Ising model on the ruby lattice, with J₁, J₂, J₅ and J₆

The infinite ruby lattice has sites (−1,−1), (2,−1), (1,1), (3,1), (−1,2), (1,3), repeated with periods (5,0) and (0,5), with metric R² = x² + xy + y². Each site has a spin σ = ±1, and H = Σ J σᵢσⱼ, counting each pair once, with couplings labelled by symmetry class.

class | R² | example | pairs per site
1 | 3 | (2,−1) to (1,1) | 1
2 | 4 | (1,1) to (3,1) | 1
5 | 12 | (−1,−1) to (1,1) | 1/2
6 | 13 | (1,1) to (4,2) | 2

Bound the ground-state energy per site, E₀, for (J₁, J₂, J₅, J₆) = (3, 2, −1, −1), (−20, 14, 11, −10), (−3, 2, −1, 1), (2, 1, −1, 2) and (8, −1, −5, −3).

With spatial averages C = ⟨σᵢσⱼ⟩, the energy per site is E = J₁C₁ + J₂C₂ + (1/2)J₅C₅ + 2J₆C₆. An inequality that holds in every state of a small cluster can be averaged over all the cluster's symmetry images. That makes it a linear constraint on these moments in any configuration, periodic or not. Below, a, b, c, … are the values on a cluster's sites, in order, and brackets give the classes of their pairs. Each step adds a constraint that the last optimum violates, and minimizes E again. The steps were picked from a wider search, with the final certificate known.

For (3, 2, −1, −1), E = 3C₁ + 2C₂ − (1/2)C₅ − 2C₆. Term by term, E ≥ −15/2 at the moments (C₁, C₂, C₅, C₆) = (−1, −1, 1, 1).
On the triangle a (1,1), b (4,2), c (2,4) [bc in class 2; ab, ac in 6], ⟨(b+c−a)²⟩ = 3 + 2C₂ − 4C₆ ≥ 1, as the sum is odd, so L₁ = 1 + C₂ − 2C₆ ≥ 0. It was −2 at the last optimum; now linear programming gives E ≥ −11/2 at (−1, −1, 1, 0).
On the triangle a (1,1), b (3,1), c (−1,2) [ac in 1; ab in 2; bc in 6], (a+b+c)² ≥ 1 gives L₂ = 1 + C₁ + C₂ + C₆ ≥ 0. It was −1; now E ≥ −29/6 at (−1, −1/3, 1, 1/3).
On a (2,−1), b (−2,1), c (−1,2), d (1,1) [bc, cd, da in 1; ab in 5], one of a = b, b ≠ c, c ≠ d, d ≠ a must fail. Their failure rates obey (1 − C₅)/2 + 3(1 + C₁)/2 ≥ 1, or L₃ = 2 + 3C₁ − C₅ ≥ 0. It was −2; now E ≥ −23/6 at (−1, −1/3, −1, 1/3).
The certificate is E + 23/6 = (4/3)L₁ + (2/3)L₂ + (1/2)L₃ + (5/6)(1 + C₁), in which no term is negative. From above, a search of periodic cells suggests σ = −1 only where y ≡ 1, 4, 7, 8 mod 10 (12-site cell). Per cell 12 of 12, 8 of 12, 6 of 6 and 8 of 24 pairs are antiparallel, which matches the optimum, so E₀ = −23/6.
Relative to the ordering energy (a uniformly random configuration’s energy minus this one’s), 23/6, the gap went 96%, 43%, 26%, 0, and dropping one constraint reopens it to 70% (L₁), 17% (L₂) or 26% (L₃). For general couplings the multipliers are (J₂ − 2J₆)/3 on L₁, (2J₂ + 2J₆)/3 on L₂, −J₅/2 on L₃ and (6J₁ − 4J₂ + 9J₅ − 4J₆)/6 on (1 + C₁). Varying J₆ alone, the proof holds for −2 ≤ J₆ ≤ 1/4.

For (−20, 14, 11, −10), E = −20C₁ + 14C₂ + (11/2)C₅ − 20C₆. With L₁ to L₃, E ≥ −79/2 at (1, −1, −1, 0).
On the sites of L₂, (a+b−c)² ≥ 1 gives L₄ = 1 − C₁ + C₂ − C₆ ≥ 0. It was −1; now E ≥ −63/2 at (1, 1, −1, 1).
On a (2,−1), b (1,1), c (−1,2), d (−2,1) [ab, bc, cd in 1; da in 5], one of a = b, b = c, c = d, d ≠ a must fail. Their failure rates obey 3(1 − C₁)/2 + (1 + C₅)/2 ≥ 1, or L₅ = 2 − 3C₁ + C₅ ≥ 0. It was −2; now E ≥ −47/2 at (1/3, −1/3, −1, 1/3).
The certificate is E + 47/2 = 6L₁ + 8L₄ + 4L₅ + (3/2)(1 + C₅). Take σ = −1 only where x + y ≡ 1, 2 mod 5 (6-site cell). Per cell 2 of 6, 4 of 6, 3 of 3 and 4 of 12 pairs are antiparallel, which matches the optimum, so E₀ = −47/2.
Relative to the ordering energy, 47/2, the gap went 68%, 34%, 0, and dropping one constraint reopens it to 17% (L₁), 21% (L₄) or 34% (L₅). As C₆ = 1/3 − L₁ + L₄ − (1/3)L₅ + (1/3)(1 + C₅), any configuration within ε of E₀ has 1/3 − (1/6)ε ≤ C₆ ≤ 1/3 + (2/9)ε.

For (−3, 2, −1, 1), E = −3C₁ + 2C₂ − (1/2)C₅ + 2C₆. With L₁ to L₅, E ≥ −15/2 at (1, −1, 1, −1).
On (1,1), (3,1), (1,3) [all pairs in class 2], (a+b+c)² ≥ 1 gives L₆ = 1 + 3C₂ ≥ 0. It was −2; now E ≥ −37/6 at (1, −1/3, 1, −1).
On the sites of L₂, (b+c−a)² ≥ 1 gives L₇ = 1 − C₁ − C₂ + C₆ ≥ 0. It was −2/3; now E ≥ −29/6 at (1, −1/3, 1, −1/3).
The certificate is E + 29/6 = (4/3)L₆ + 2L₇ + (1 − C₁) + (1/2)(1 − C₅). Take σ = −1 only where y ≡ 1, 2, 8, 9 mod 10 (12-site cell). Per cell 0 of 12, 8 of 12, 0 of 6 and 16 of 24 pairs are antiparallel, which matches the optimum, so E₀ = −29/6.
Relative to the ordering energy, 29/6, the gap went 55%, 28%, 0, and dropping one constraint reopens it to 55% (L₆) or 28% (L₇). For general couplings the multipliers are (J₂ + 2J₆)/3 on L₆, 2J₆ on L₇, −J₁ − 2J₆ on (1 − C₁) and −J₅/2 on (1 − C₅). Varying J₂ alone, the proof holds for J₂ ≥ −2. Below −2 the structure is beaten by σ = +1 everywhere, with moments (1, 1, 1, 1).

For (2, 1, −1, 2), E = 2C₁ + C₂ − (1/2)C₅ + 4C₆. With L₁ to L₇, E ≥ −29/6 at (−1/3, 1/3, 1, −1).
On a (1,−2), b (−1,2), c (3,1), d (4,−1) [cd in 1; ab in 5; bc, da in 6], one of a = b, b ≠ c, c ≠ d, d ≠ a must fail. Their failure rates obey (1 − C₅)/2 + 2(1 + C₆)/2 + (1 + C₁)/2 ≥ 1, or L₈ = 2 + C₁ − C₅ + 2C₆ ≥ 0. It was −4/3; now E ≥ −9/2 at (−1, 1, −1, −1).
The certificate is E + 9/2 = L₂ + (1/4)L₃ + (1/4)L₈ + (5/2)(1 + C₆). Take σ = −1 only where x ≡ 2, 4 mod 5 (6-site cell). Per cell 6 of 6, 0 of 6, 3 of 3 and 12 of 12 pairs are antiparallel, which matches the optimum, so E₀ = −9/2.
Relative to the ordering energy, 9/2, the gap went 7.4%, 0, and dropping one constraint reopens it to 30% (L₂) or 7.4% (L₈). Dropping just L₃ costs nothing. As C₂ = 1 + L₂ − (1/2)L₃ + (1/2)L₈ − 2(1 + C₆), and C₂ ≤ 1 always, any configuration within ε of E₀ has 1 − 2ε ≤ C₂ ≤ 1.

For (8, −1, −5, −3), E = 8C₁ − C₂ − (5/2)C₅ − 6C₆. With L₁ to L₈, E ≥ −25/2 at (−1, 1, −1, 1).
On the sites of L₂, (a−b+c)² ≥ 1 gives L₉ = 1 + C₁ − C₂ − C₆ ≥ 0. It was −2; now E ≥ −155/18 at (−1/3, 1/9, 1, 5/9).
On the sites of L₈, one of a = b, b = c, c ≠ d, d = a must fail. Their failure rates obey (1 − C₅)/2 + 2(1 − C₆)/2 + (1 + C₁)/2 ≥ 1, or L₁₀ = 2 + C₁ − C₅ − 2C₆ ≥ 0. It was −4/9; now E ≥ −33/4 at (−1/2, 0, 1/2, 1/2).
On a (1,−2), b (−1,−1), c (2,−1), d (4,−1), e (−2,1), f (1,1), g (3,1), k (−1,2), l (1,3), m (−1,4), add these lines, whose means follow the arrows:
  2(ab + ac + be + cf + dg + ek + fk + lm) → 16C₁
  −(cd + km) − 2gl → −4C₂
  −2(ak + ce) → −4C₅
  −(cl + gk) − 3(dl + gm) − 4(ad + em) → −16C₆
  2(al + eg) − 2(bd + bm) → 0, in a further class 8, with R² = 25
Over 2¹⁰ states the least sum is −16, so L₁₁ = 4 + 4C₁ − C₂ − C₅ − 4C₆ ≥ 0. It was −1/2; now E ≥ −107/14 at (−3/7, −1/7, 5/7, 3/7).
On a (1,−2), b (6,−2), c (2,−1), d (4,−1), e (−2,1), f (1,1), g (3,1), k (6,1), l (−1,2), m (4,2), o (1,3), p (−1,4), r (2,4), s (−2,6), t (1,6), add:
  5(cf + dg + fl + gm + op + or) + 3(ac + bd + el + km + ps + rt) → 48C₁
  −3(al + bm + ce + dk + pt + rs) → −18C₅
  −(ad + bc + ep + kr + ls + mt) − 3(co + do + fm + fr + gl + gp) → −24C₆
  af + bg + ef + gk + os + ot − 2(ae + bk + st) → 0, in a further class 4, with R² = 9
  ag + bf + eo + fs + gt + ko − (cm + cp + dl + dr + lr + mp) → 0, in a further class 7, with R² = 19
  ab + es + kt − (cr + dp + lm) → 0, in a further class 8′, with R² = 25
Over 2¹⁵ states the least sum is −42, so L₁₂ = 7 + 8C₁ − 3C₅ − 4C₆ ≥ 0. It was −2/7; now E ≥ −15/2 at (−3/5, −1/5, 1/5, 2/5).
The certificate is E + 15/2 = L₁₁ + (1/2)L₁₂. Take σ = +1 only at (−1,−1), (1,1), (8,1), (4,2), (2,4), (1,8), with periods (5,5), (−5,10) (18-site cell). Per cell 12 of 18, 6 of 18, 0 of 9 and 12 of 36 pairs are antiparallel, and the moments are (−1/3, 1/3, 1, 1/3), so E₀ = −15/2.
Relative to the ordering energy, 15/2, the gap went 67%, 15%, 10%, 1.9%, 0, and dropping one constraint reopens it to 4.7% (L₁₁) or 1.9% (L₁₂). The simpler choice of σ = −1 only where y ≡ 1, 4, 7, 8 mod 10 (12-site cell) has moments (−1, −1/3, −1, 1/3), so the certificate's nonzero term is L₁₂ = 2/3, and it lies (1/2)·(2/3) = 1/3 above the lower bound.

The searches whose results were kept took 1 s.